The Lipkin–Meshkov–Glick model with 20 fermions: bounds from sums of squares

20 fermions occupy two 20-fold levels a distance 2.5 apart, in the multiplet of largest quasi-spin. They have the pair-scattering term −(S₊² + S₋²)/2 and an exchange term 0.5 (S_x² + S_y²). On the 21 states of S = 10, with [S_x, S_y] = iS_z,
H = −0.5 S_x² + 1.5 S_y² + 2.5 S_z.
Bound the lowest eigenvalue E.

Bounds are rounded outwards (lower ones down, upper ones up). Gaps and percentages come from the printed numbers, unless stated otherwise.

A coherent state along the unit vector n has ⟨S_x²⟩ = 95 n_x² + 5, so ⟨H⟩ = −47.5 n_x² + 142.5 n_y² + 25 n_z + 5. At n = (√0.9324, 0, −0.26), E ≤ −45.78. At the unrounded minimum the curvatures of ⟨H⟩/S are 8.842 and 38.00, so harmonic fluctuations would lower its −45.789 by (√38.00 − √8.842)²/4, to −48.334 (uncertified). With m the projection on the unrounded best n, the states m = 9 and 8 lie 23.4 and 44.4 above m = 10, and |⟨10|H|8⟩| ≈ 10.6. Mixing m ≥ 8 gives E ≤ −48.179, m ≥ 6 gives E ≤ −48.557, m ≥ 2 gives E ≤ −48.645 and m ≥ −6 gives E ≤ −48.651.

Berezin–Lieb. H is an integral over coherent-state projectors, which resolve the identity, of a function found by S_x → 11 n_x and S_x² → 11·11.5 n_x² − 5.5. So E is at least that function's minimum on the sphere. The function is −63.25 n_x² + 189.75 n_y² + 27.5 n_z − 5.5. Adding 63.25 (n² − 1) and completing squares, E ≥ −5.5 − 63.25 − 13.75²/63.25 ≥ −71.74.

Real squares. Adding 0.5 times the Casimir S_x² + S_y² + S_z² = 110 gives H + 55 = 2 S_y² + 0.5 S_z² + 2.5 S_z. Completing each square, E ≥ −55 − 1.25²/0.5 ≥ −58.13. Equality would need the sharp values S_y = 0 and S_z = −2.5, against ΔS_x ΔS_y ≥ |⟨S_z⟩|/2 = 1.25. Complex squares A†A, with A linear in the spin, could also use the commutators, but here the best of them give only −58.10.

Diagonalization gives E ≤ −48.6822, which is about 2.89 below the best coherent state's −45.789. Gaps are shares of that 2.89. The harmonic estimate is too high by 12%. The best sums of squares of polynomials of degree d in the spin give these bounds, beside the (uncertified) moments of their dual solutions. Each row has its own certificate, which isn't printed.
d | operators | E ≥ | gap | ⟨S_x²⟩ | ⟨S_y²⟩ | ⟨S_z²⟩ | ⟨S_z⟩ | time
1 | 4 | −58.0952 | 326% | 103.86 | 0.01 | 6.12 | −2.47 | 30 ms
2 | 9 | −49.0589 | 13% | 89.13 | 1.87 | 19.00 | −2.92 | 60 ms
3 | 16 | −48.7080 | 0.89% | 89.49 | 2.14 | 18.38 | −2.87 | 0.2 s
4 | 25 | −48.6835 | 0.045% | 89.55 | 2.16 | 18.29 | −2.86 | 0.5 s
exact | – | −48.6823 | – | 89.55 | 2.16 | 18.29 | −2.86 | –

For other spins, with the linear terms multiplied by S/10, the energy, that scale and each method's gap are below. The row S = 10 uses the figures above, and the others unrounded ones.
S | E ≤ | scale | Berezin–Lieb | real squares | d = 1 | d = 2
5/2 | −2.75 | 1.26 | 490% | 144% | 143% | 7.4%
5 | −11.48 | 1.87 | 629% | 230% | 229% | 8.6%
10 | −48.68 | 2.89 | 798% | 327% | 326% | 13%
20 | −203.32 | 5.50 | 820% | 348% | 348% | 6.9%
40 | −831.45 | 10.8 | 824% | 356% | 356% | 3.4%